Classical Heisenberg spins on the rock-salt lattice, with J₁, J₂ and J₂′

The infinite rock-salt lattice consists of the integer points (x, y, z), of type A where x + y + z is even and B where it is odd, with metric R² = x² + y² + z². Each site has a classical unit vector S in three dimensions, and H = Σ J Sᵢ·Sⱼ, counting each pair once, with couplings labelled by symmetry class.

class | R² | example | pairs per site
1 | 1 | (0,0,0) to (1,0,0), A–B | 3
2 | 2 | (0,0,0) to (1,1,0), A–A | 3
2′ | 2 | (1,0,0) to (0,1,0), B–B | 3

Bound the ground-state energy per site, E₀, for (J₁, J₂, J₂′) = (8, 3, 3), (−20, −7, 7), (−10, 4, 3) and (−5, 2, 1).

Lower bounds given as decimals are rounded down. Gaps come from the printed bounds.

The Luttinger–Tisza method relaxes |S| = 1 on every site to ⟨|S|²⟩ = 1 on average. The energy is then a quadratic form in Fourier modes, so E₀ ≥ min λ(k), where λ is the lowest eigenvalue of Λ = ½ Σ J e^(ik·r), summed over the separations r from one sublattice to another. Here k·r = ux + vy + wz, and the sublattices are those of (0,0,0) and (1,0,0). The nonzero upper entries are
Λ₁₁ = 2J₂(cos u cos v + cos u cos w + cos v cos w)
Λ₁₂ = J₁(cos u + cos v + cos w)
Λ₂₂ = 2J₂′(cos u cos v + cos u cos w + cos v cos w)

Symmetric points of the zone, with some exact eigenvalues, are:
k₁ = (0°, 0°, 0°)
k₂ = (180°, 0°, 0°)
k₃ = (180°, 90°, 0°): −2J₂′, −2J₂
k₄ = (90°, 90°, 90°): 0 (×2)

For (8, 3, 3), in terms of each class's mean C = ⟨Sᵢ·Sⱼ⟩, the energy per site is E = 24C₁ + 9C₂ + 9C₂′ ≥ −42. A squared sum of the spins a, b, c, … of a cluster is never negative, and averaging it over the cluster's symmetry images constrains these means. Brackets give the classes of its pairs. Elaborate squares can do better than simple ones, but are listed only where they match the best bound from λ.
On the regular tetrahedron a (0,0,0), b (1,1,0), c (1,0,1), d (0,1,1) [all pairs in class 2], ⟨|a + b + c + d|²⟩ = 4 + 12C₂, so L₁ = 1 + 3C₂ ≥ 0.
On the regular tetrahedron a (1,0,0), b (0,1,0), c (0,0,1), d (1,1,1) [all pairs in class 2′], ⟨|a + b + c + d|²⟩ = 4 + 12C₂′, so L₂ = 1 + 3C₂′ ≥ 0.
On the square a (0,0,0), b (1,0,0), c (0,1,0), d (1,1,0) [ab, ac, bd, cd in class 1; ad in 2; bc in 2′], ⟨|a + b + c + d|²⟩ = 4 + 8C₁ + 2C₂ + 2C₂′, so L₃ = 2 + 4C₁ + C₂ + C₂′ ≥ 0. So E + 14 = L₁ + L₂ + 6L₃ ≥ 0.
In floating point, λ = −6, −14, −6, 0 at the symmetric points. The least found is −14, at k₂.
Collinear spins at azimuth k·r + φ on the site at r (one φ for each sublattice), with k = (180°, 0°, 0°), φ = (0°, 180°), all at polar angle 90° (as whenever none is given), have C = (−1/3, −1/3, −1/3) and E = −14. So E₀ = −14. Relative to the size of the upper bound, the gaps were 200% (bonds) and 0 (squares).

For (−20, −7, 7), E = −60C₁ − 21C₂ + 21C₂′ ≥ −102.
On (0,0,0), (1,0,0), (0,1,0) [ab, ac in 1; bc in 2′], ⟨|2a − b − c|²⟩ = 6 − 8C₁ + 2C₂′, so L₄ = 3 − 4C₁ + C₂′ ≥ 0.
On the tetrahedron a (0,0,0), b (1,0,0), c (0,1,0), d (0,0,1) [ab, ac, ad in 1; bc, bd, cd in 2′], L₅ = ⟨|b + c + d − 2a|²⟩ = 7 − 12C₁ + 6C₂′ ≥ 0. So E + 62 = 9L₄ + 2L₅ + 21(1 − C₂) ≥ 0.
Here λ = −73.2393, −24.4131, −14, 0 at the symmetric points. The least found is −73.2393, at k₁. That is weaker than the bound so far. The eigenvector at (0°, 0°, 0°) would need |S|² = (1.57, 0.43) on the sublattices.
Lyons and Kaplan fix ⟨|S|²⟩ on each type of site, so a shift of Λ’s diagonal that sums to zero costs unit spins nothing. Adding 42 on A and −42 on B lifts the least λ to −60, at k₁. A grid of N steps along each reciprocal period misses at most B(2π/N)²/8, where B sums bounds on Λ's second derivatives in those phases. With B = 108, the grid N = 8192 (refined only where needed, in interval arithmetic) has the least λ = −60, and so proves E₀ ≥ −60.0001.
Collinear spins with k = (0°, 0°, 0°), φ = (0°, 0°) have C = (1, 1, 1) and E = −60. So −60.0001 ≤ E₀ ≤ −60. The gaps were 70% (bonds), 3.3% (squares) and 0.00017% (Lyons–Kaplan, all from the grid and rounding).

For (−10, 4, 3), E = −30C₁ + 12C₂ + 9C₂′ ≥ −51.
On the sites of L₃, ⟨|a − b − c + d|²⟩ = 4 − 8C₁ + 2C₂ + 2C₂′, so L₆ = 2 − 4C₁ + C₂ + C₂′ ≥ 0. So E + 17 = (3/2)L₁ + (1/2)L₂ + (15/2)L₆ ≥ 0.
Here λ = −9.1496, −17.0499, −8, 0 at the symmetric points. The least found is −17.0499, at k₂. That is weaker than the bound so far. The eigenvector at (180°, 0°, 0°) would need |S|² = (1.10, 0.90) on the sublattices.
Adding 1 on A and −1 on B lifts the least λ to −17, at k₂.
Collinear spins with k = (180°, 0°, 0°), φ = (0°, 0°) have C = (1/3, −1/3, −1/3) and E = −17. So E₀ = −17. The gaps were 200% (bonds) and 0 (squares).

For (−5, 2, 1), E = −15C₁ + 6C₂ + 3C₂′ ≥ −24.
On the tetrahedron a (0,0,0), b (1,0,0), c (1,1,0), d (1,0,1) [ab, bc, bd in 1; ac, ad, cd in 2], ⟨|a − b + c + d|²⟩ = 4 − 6C₁ + 6C₂, so L₇ = 2 − 3C₁ + 3C₂ ≥ 0. So E + 8 = 3L₆ + L₇ ≥ 0.
Here λ = −6.2971, −8.0990, −4, 0 at the symmetric points. The least found is −8.0990, at k₂. That is weaker than the bound so far. The eigenvector at (180°, 0°, 0°) would need |S|² = (1.20, 0.80) on the sublattices.
Adding 1 on A and −1 on B lifts the least λ to −8, at k₂.
Collinear spins with k = (180°, 0°, 0°), φ = (0°, 0°) have C = (1/3, −1/3, −1/3) and E = −8. So E₀ = −8. The gaps were 200% (bonds) and 0 (squares).